Quantum bond vibrations in a C₁₇H₁₃ skeleton with one four-membered ring, one five-membered ring and one eight-membered ring

In a Su–Schrieffer–Heeger model without Coulomb terms, 17 π electrons in all, each of spin ½, move on 17 carbon atoms, bonded along 1–2–3–4–5–6–7–8–9–10–11–12–13–14–7, 3–17–6, 11–16–15–12. The one-electron matrix h has −t on each of the 19 bonds, and each t is the coordinate of its own untruncated oscillator, with the potential (t − 1)²/κ and the quantum ω. In units of an unstrained bond's hopping, κ = 0.5 and ω = 0.1. Enclose the ground energy E, counted from the free oscillators' zero-point energy.

Bounds are rounded outwards (lower ones down, upper ones up), and both terms of a bond's energy are rounded so as to lower it. The tables' gaps come from the printed numbers.

At t = 1, det(x + h) = x¹⁷ − 19x¹⁵ + 143x¹³ − 2x¹² − 546x¹¹ + 24x¹⁰ + 1128x⁹ − 100x⁸ − 1246x⁷ + 180x⁶ + 680x⁵ − 138x⁴ − 155x³ + 38x² + 9x − 2. The occupied Hückel levels are −2.385, −2.251, −1.805, −1.470, −1.231, −0.776, −0.558, −0.434, −0.189, the last singly, which give −22.009. A Lewis structure that doubles 2–3, 4–5, 6–17, 7–8, 9–10, 11–16, 12–15, 13–14, at t = 1.5, gives E ≤ −8·2.5 = −20.

At any geometry the electrons' energy is at least −tr|X|, with X = h − μ, and tr|X| ≤ tr(A + XA⁻¹X)/2 for every matrix A > 0. That is quadratic in the t's, so H lies above a set of softened harmonic oscillators. For μ = 0 and a diagonal A, each atom adds −A/2. A bond gains −ct², with c the mean of 1/A on its two atoms, and its ground energy is −c/(1 − κc) + (ω/2)(√(1 − κc) − 1).
A = 2, as in McClelland's bound, gives E ≥ −17·1 − 19(0.6667 + 0.0067) = −29.7946. Better, take A = 1.4 on the one atom with one bond, 1.9 on the eleven atoms with two bonds and 2.3 on the five atoms with three bonds:
one bond of type 1–2: c = 165/266, 1 − κc = 367/532, energy −0.8992 − 0.0085
five bonds of type 2–2: c = 10/19, 1 − κc = 14/19, energy −0.7143 − 0.0071
eleven bonds of type 2–3: c = 210/437, 1 − κc = 332/437, energy −0.6326 − 0.0065
two bonds of type 3–3: c = 10/23, 1 − κc = 18/23, energy −0.5556 − 0.0058
So E ≥ −(1·1.4 + 11·1.9 + 5·2.3)/2 − 1·0.9077 − 5·0.7214 − 11·0.6391 − 2·0.5614 = −29.5676.

From above, relaxing the bonds to t = 1 + κp, with p the bond order, moves the levels to −3.03, −2.86, −2.31, −1.95, −1.66, −1.04, −0.79, −0.63, −0.26, at an elastic cost of 3.405. From the unrounded levels, that determinant gives E ≤ −25.380, and mixing in states with one phonon and one electron–hole pair gives E ≤ −25.438 (40 ms). The tables give upper minus lower bound relative to the upper bound's gain over Hückel, here 3.429. The choice A = |X|, with μ at the Fermi level, makes the inequality exact at one geometry, but here μ lies on the half-filled level, so |X| is singular. The first two rows are worked above, and the last bound is a separate certificate with a full matrix A.
A | E ≥ | gap
a number | −29.7946 | 127%
by number of bonds | −29.5676 | 120%
optimized (30 ms) | −25.797 | 10%

The optimized A leaves frequencies of 0.31 to 0.89 times ω. Against the determinant it loses 0.417, 31% of that in the potential's minimum and 69% in zero-point energy, while the phonon admixture gains 0.058. Uncertified:
bonds | relaxed t | mean t in the lower bound
1–2 | 1.46 | 1.45
2–3 | 1.19 | 1.20
3–4, 5–6, 7–8 | 1.25 | 1.25
3–17, 12–13 | 1.33 | 1.32
4–5, 8–9 | 1.38 | 1.37
6–7 | 1.25 | 1.24
6–17, 7–14 | 1.28 | 1.28
9–10 | 1.25 | 1.26
10–11 | 1.38 | 1.36
11–12 | 1.12 | 1.12
11–16 | 1.21 | 1.22
12–15 | 1.24 | 1.25
13–14 | 1.32 | 1.32
15–16 | 1.35 | 1.34

one change | range of relaxed t | E ≥, optimized A | E ≤ | gap
ω = 0.03 | as above | −25.582 | −25.399 | 5.4%
ω = 0.3 | as above | −26.306 | −25.530 | 22%
ω = 0.5 | as above | −26.750 | −25.604 | 32%
ω = 1 | as above | −27.737 | −25.747 | 53%
κ = 0.1 | 1.03 to 1.09 | −22.808 | −22.692 | 17%
κ = 0.2 | 1.05 to 1.18 | −23.562 | −23.377 | 14%
κ = 0.3 | 1.08 to 1.27 | −24.309 | −24.062 | 12%
κ = 1.2 | 1.24 to 2.12 | −31.062 | −30.329 | 8.8%
κ = 1.5 | 1.29 to 2.41 | −33.363 | −32.474 | 8.5%